Frustration among nine commuting Pauli strings on five qubits

Each site has a spin ½ with Pauli matrices X, Y, Z, and a string is a product of these. Using the relations among its commuting terms, find the lowest eigenvalue E₀ of
  (a) H = −2Y₁Y₂ − 2Y₃Y₄ − Y₃Z₅ + Y₄Z₅ − 2X₁X₂Y₃ − X₁X₂Y₄ − Z₁Z₂Z₅ − 2Y₁X₃Z₄Y₅ + 2Y₂X₃Z₄Y₅
  (b) H = −X₁Z₂ − 2Y₃X₄ − Y₃X₅ + 2X₄X₅ + 2Z₁X₂Y₃ + 2Y₁Y₂Y₃ − Y₁Y₂X₄ − Z₁X₂X₅ + 2Y₁Y₂X₅
  (c) H = 3Z₁Y₂ − 3X₃X₄ + 4X₄X₅ + 4X₁Z₂X₃ − 4Y₁X₂X₃ − 4X₁Z₂X₄ − 5Y₁X₂X₅ − 3X₁Z₂X₅ + 3Y₂Y₃Z₄Y₅
  (d) H = −2Y₁Z₂ − 2Y₃X₄ − 2Y₃Y₅ − X₄Y₅ − Z₁X₂Y₃ + 2X₁Y₂Y₃ − 2X₁Y₂Y₅ + 2Z₁X₂Y₅ − 2Y₁Z₂Y₃X₄

(a) Give each string the sign that H favours: g₁ = Y₁Y₂, g₂ = Y₃Y₄, g₃ = Y₃Z₅, g₄ = −Y₄Z₅, g₅ = X₁X₂Y₃, g₆ = X₁X₂Y₄, g₇ = Z₁Z₂Z₅, g₈ = Y₁X₃Z₄Y₅, g₉ = −Y₂X₃Z₄Y₅. With the projectors uₖ = (1 − gₖ)/2,
  H = −14 + 4u₁ + 4u₂ + 2u₃ + 2u₄ + 4u₅ + 2u₆ + 2u₇ + 4u₈ + 4u₉.

Where a product is −1, at least one factor is −1. Among the frustrated products are
  g₁g₈g₉ = (Y₂X₃Z₄Y₅)(−Y₂X₃Z₄Y₅) = −1, so u₁ + u₈ + u₉ ≥ 1
  g₂g₃g₄ = (Y₄Z₅)(−Y₄Z₅) = −1, so u₂ + u₃ + u₄ ≥ 1
With weights 4 and 2 they add up to 4u₁ + 2u₂ + 2u₃ + 2u₄ + 4u₈ + 4u₉ ≥ 6. No coefficient exceeds H's, so E₀ ≥ −14 + 6 = −8.

The strings g₁, g₂, g₃, g₅ and g₈ are independent, so some state has g₁ = g₂ = g₅ = g₈ = 1, g₃ = −1. In it
  g₄ = −g₂g₃ = 1
  g₆ = g₂g₅ = 1
  g₇ = −g₁g₃g₅ = 1
  g₉ = −g₁g₈ = −1
It pays for g₃ and g₉, and has energy −14 + 2 + 4 = −8. The bounds meet, so E₀ = −8.

(b) Let g₁ = X₁Z₂, g₂ = Y₃X₄, g₃ = Y₃X₅, g₄ = −X₄X₅, g₅ = −Z₁X₂Y₃, g₆ = −Y₁Y₂Y₃, g₇ = Y₁Y₂X₄, g₈ = Z₁X₂X₅, g₉ = −Y₁Y₂X₅. Then
  H = −14 + 2u₁ + 4u₂ + 2u₃ + 4u₄ + 4u₅ + 4u₆ + 2u₇ + 2u₈ + 4u₉.

Among the frustrated products are
  g₁g₈g₉ = (Y₁Y₂X₅)(−Y₁Y₂X₅) = −1, so u₁ + u₈ + u₉ ≥ 1
  g₂g₃g₄ = (X₄X₅)(−X₄X₅) = −1, so u₂ + u₃ + u₄ ≥ 1
  g₂g₆g₇ = (−Y₁Y₂X₄)(Y₁Y₂X₄) = −1, so u₂ + u₆ + u₇ ≥ 1
With weights 2, 2 and 2 they add up to 2u₁ + 4u₂ + 2u₃ + 2u₄ + 2u₆ + 2u₇ + 2u₈ + 2u₉ ≥ 6, so E₀ ≥ −14 + 6 = −8.

The strings g₁, g₂, g₃ and g₅ are independent, so some state has g₁ = g₃ = g₅ = 1, g₂ = −1. In it
  g₄ = −g₂g₃ = 1
  g₆ = g₁g₅ = 1
  g₇ = −g₁g₂g₅ = 1
  g₈ = −g₃g₅ = −1
  g₉ = g₁g₃g₅ = 1
It pays for g₂ and g₈, and has energy −14 + 4 + 2 = −8. The bounds meet, so E₀ = −8.

(c) Let g₁ = −Z₁Y₂, g₂ = X₃X₄, g₃ = −X₄X₅, g₄ = −X₁Z₂X₃, g₅ = Y₁X₂X₃, g₆ = X₁Z₂X₄, g₇ = Y₁X₂X₅, g₈ = X₁Z₂X₅, g₉ = −Y₂Y₃Z₄Y₅. Then
  H = −33 + 6u₁ + 6u₂ + 8u₃ + 8u₄ + 8u₅ + 8u₆ + 10u₇ + 6u₈ + 6u₉.

Among the frustrated products are
  g₁g₄g₅ = (−Y₁X₂X₃)(Y₁X₂X₃) = −1, so u₁ + u₄ + u₅ ≥ 1
  g₂g₄g₆ = (−X₁Z₂X₄)(X₁Z₂X₄) = −1, so u₂ + u₄ + u₆ ≥ 1
  g₃g₆g₈ = (−X₁Z₂X₅)(X₁Z₂X₅) = −1, so u₃ + u₆ + u₈ ≥ 1
  g₂g₃g₅g₇ = (−X₃X₅)(Y₁X₂X₃)(Y₁X₂X₅) = (−Y₁X₂X₅)(Y₁X₂X₅) = −1, so u₂ + u₃ + u₅ + u₇ ≥ 1
With weights 6, 2, 6 and 2 they add up to 6u₁ + 4u₂ + 8u₃ + 8u₄ + 8u₅ + 8u₆ + 2u₇ + 6u₈ ≥ 16, so E₀ ≥ −33 + 16 = −17.

The strings g₁, g₂, g₃, g₄ and g₉ are independent, so some state has g₁ = g₂ = g₃ = g₄ = g₉ = 1. In it
  g₅ = −g₁g₄ = −1
  g₆ = −g₂g₄ = −1
  g₇ = g₁g₂g₃g₄ = 1
  g₈ = g₂g₃g₄ = 1
It pays for g₅ and g₆, and has energy −33 + 8 + 8 = −17. The bounds meet, so E₀ = −17.

(d) Let g₁ = Y₁Z₂, g₂ = Y₃X₄, g₃ = Y₃Y₅, g₄ = X₄Y₅, g₅ = Z₁X₂Y₃, g₆ = −X₁Y₂Y₃, g₇ = X₁Y₂Y₅, g₈ = −Z₁X₂Y₅, g₉ = Y₁Z₂Y₃X₄. Then
  H = −16 + 4u₁ + 4u₂ + 4u₃ + 2u₄ + 2u₅ + 4u₆ + 4u₇ + 4u₈ + 4u₉.

Among the frustrated products are
  g₃g₆g₇ = (−X₁Y₂Y₅)(X₁Y₂Y₅) = −1, so u₃ + u₆ + u₇ ≥ 1
  g₂g₄g₅g₈ = (Y₃Y₅)(Z₁X₂Y₃)(−Z₁X₂Y₅) = (Z₁X₂Y₅)(−Z₁X₂Y₅) = −1, so u₂ + u₄ + u₅ + u₈ ≥ 1
With weights 4 and 2 they add up to 2u₂ + 4u₃ + 2u₄ + 2u₅ + 4u₆ + 4u₇ + 2u₈ ≥ 6, so E₀ ≥ −16 + 6 = −10.

The strings g₁, g₂, g₃ and g₅ are independent, so some state has g₁ = g₂ = g₃ = 1, g₅ = −1. In it
  g₄ = g₂g₃ = 1
  g₆ = g₁g₅ = −1
  g₇ = −g₁g₃g₅ = 1
  g₈ = −g₃g₅ = 1
  g₉ = g₁g₂ = 1
It pays for g₅ and g₆, and has energy −16 + 2 + 4 = −10. The bounds meet, so E₀ = −10.